Two electrons in an elliptic quantum dot

Two electrons in a trap with frequencies 1 and 2.5 have the relative Hamiltonian H = p² + ¼[x² + 6.25y²] + λ/r on ℝ², in oscillator units, with λ = 20. E₁ ≤ E₂ ≤ … are its triplet levels that are even in x and odd in y.

Bounds, including ρ, are rounded outwards (lower ones down, upper ones up). Gaps come from the printed numbers.

At λ = 0, the levels (i + ½) + 2.5(j + ½), with i even and j odd, begin with 4.25 at (0, 1), 6.25 at (2, 1), 8.25 at (4, 1), 9.25 at (0, 3), 10.25 at (6, 1), 11.25 at (2, 3), 12.25 at (8, 1), 13.25 at (4, 3) and 14.25 at (0, 5). The tangent 20/r ≥ 30/3.43 − 10r²/3.43³ takes 0.991237 off each squared trap frequency, leaving modes 0.09361 and 2.29320. So E₁ ≥ 12.232 from 8.74636 + 0.5 × 0.09361 + 1.5 × 2.29320 and E₂ ≥ 12.420 from 8.74636 + 2.5 × 0.09361 + 1.5 × 2.29320.

Trial functions are rᵏ sin lθ exp(−0.4r²), with θ the angle from the x axis and |l| ≤ k ≤ D. H sends rᵏ to (l² − k²)rᵏ⁻² + λrᵏ⁻¹ + (1.6k + 1.6)rᵏ + (0.9225 − 1.3125 cos²θ)rᵏ⁺², and between l = 1, 3 and 5, cos²θ has diagonal 1/4, 1/2, 1/2 and couplings 1/4 and 1/4.

Levels rise with λ, and if Eₙ₊₁ ≥ ρ, a state with mean η < ρ and variance σ² proves Eₙ ≥ η − σ²/(ρ − η). So start from E₉ ≥ 14.25, and raise λ while the Ritz value of E₈ (D = 28) stays under that.
λ | Ritz values just below η | η − σ²/(ρ − η) | from here on
2.5 | 10.88, 11.23, 12.41, 13.13 | 14.2027 − (5.6×10⁻⁶)/(14.25 − 14.2027) | E₈ ≥ 14.202
5 | 10.38, 12.04, 12.37, 13.54 | 14.0211 − (2.5×10⁻⁵)/(14.202 − 14.0211) | E₇ ≥ 14.02
6 | 9.42, 10.81, 12.42, 12.84 | 13.9749 − (9.6×10⁻⁶)/(14.02 − 13.9749) | E₆ ≥ 13.974
8.5 | 9.20, 10.62, 11.90, 13.34 | 13.8995 − (2.9×10⁻⁷)/(13.974 − 13.8995) | E₅ ≥ 13.899
9.5 | 9.59, 11.06, 12.34 | 13.7061 − (4.8×10⁻⁶)/(13.899 − 13.7061) | E₄ ≥ 13.706
12.5 | 10.68, 12.24 | 13.6128 − (1.4×10⁻⁶)/(13.706 − 13.6128) | E₃ ≥ 13.612
16 | 11.83 | 13.4409 − (3.7×10⁻⁷)/(13.612 − 13.4409) | E₂ ≥ 13.44

At λ = 20, take ρ = 13.44. The same inequality, Temple's, now bounds E₁ from the unrounded η and σ². E₁'s gap is relative to its Coulomb shift 8.80.
D | functions | E₁ | σ² for E₁ | gap | time
4 | 6 | ≤ 14.927 | 4.5 | – | 6 ms
6 | 12 | ≤ 13.768 | 2.8 | – | 8 ms
8 | 20 | [4.04, 13.29] | 1.4 | 105% | 10 ms
12 | 42 | [12.62, 13.07] | 0.17 | 5.1% | 20 ms
16 | 72 | [13.034, 13.053] | 0.0070 | 0.22% | 40 ms
24 | 156 | [13.0521066, 13.0521125] | 2.3×10⁻⁶ | 6.7×10⁻⁵% | 90 ms
32 | 272 | [13.052112353, 13.052112355] | 2.4×10⁻¹⁰ | 2.3×10⁻⁸% | 0.20 s
Neither 6.25 nor 12.420 could have served as Temple's ρ for E₁. E₁'s trial state has weights 0.1065, 0.4293, 0.3137, 0.1154, 0.0286, 0.0055, 0.0009, 0.0001 in l = 1, 3, 5, 7, 9, 11, 13, 15, and under 0.0001 in each other l.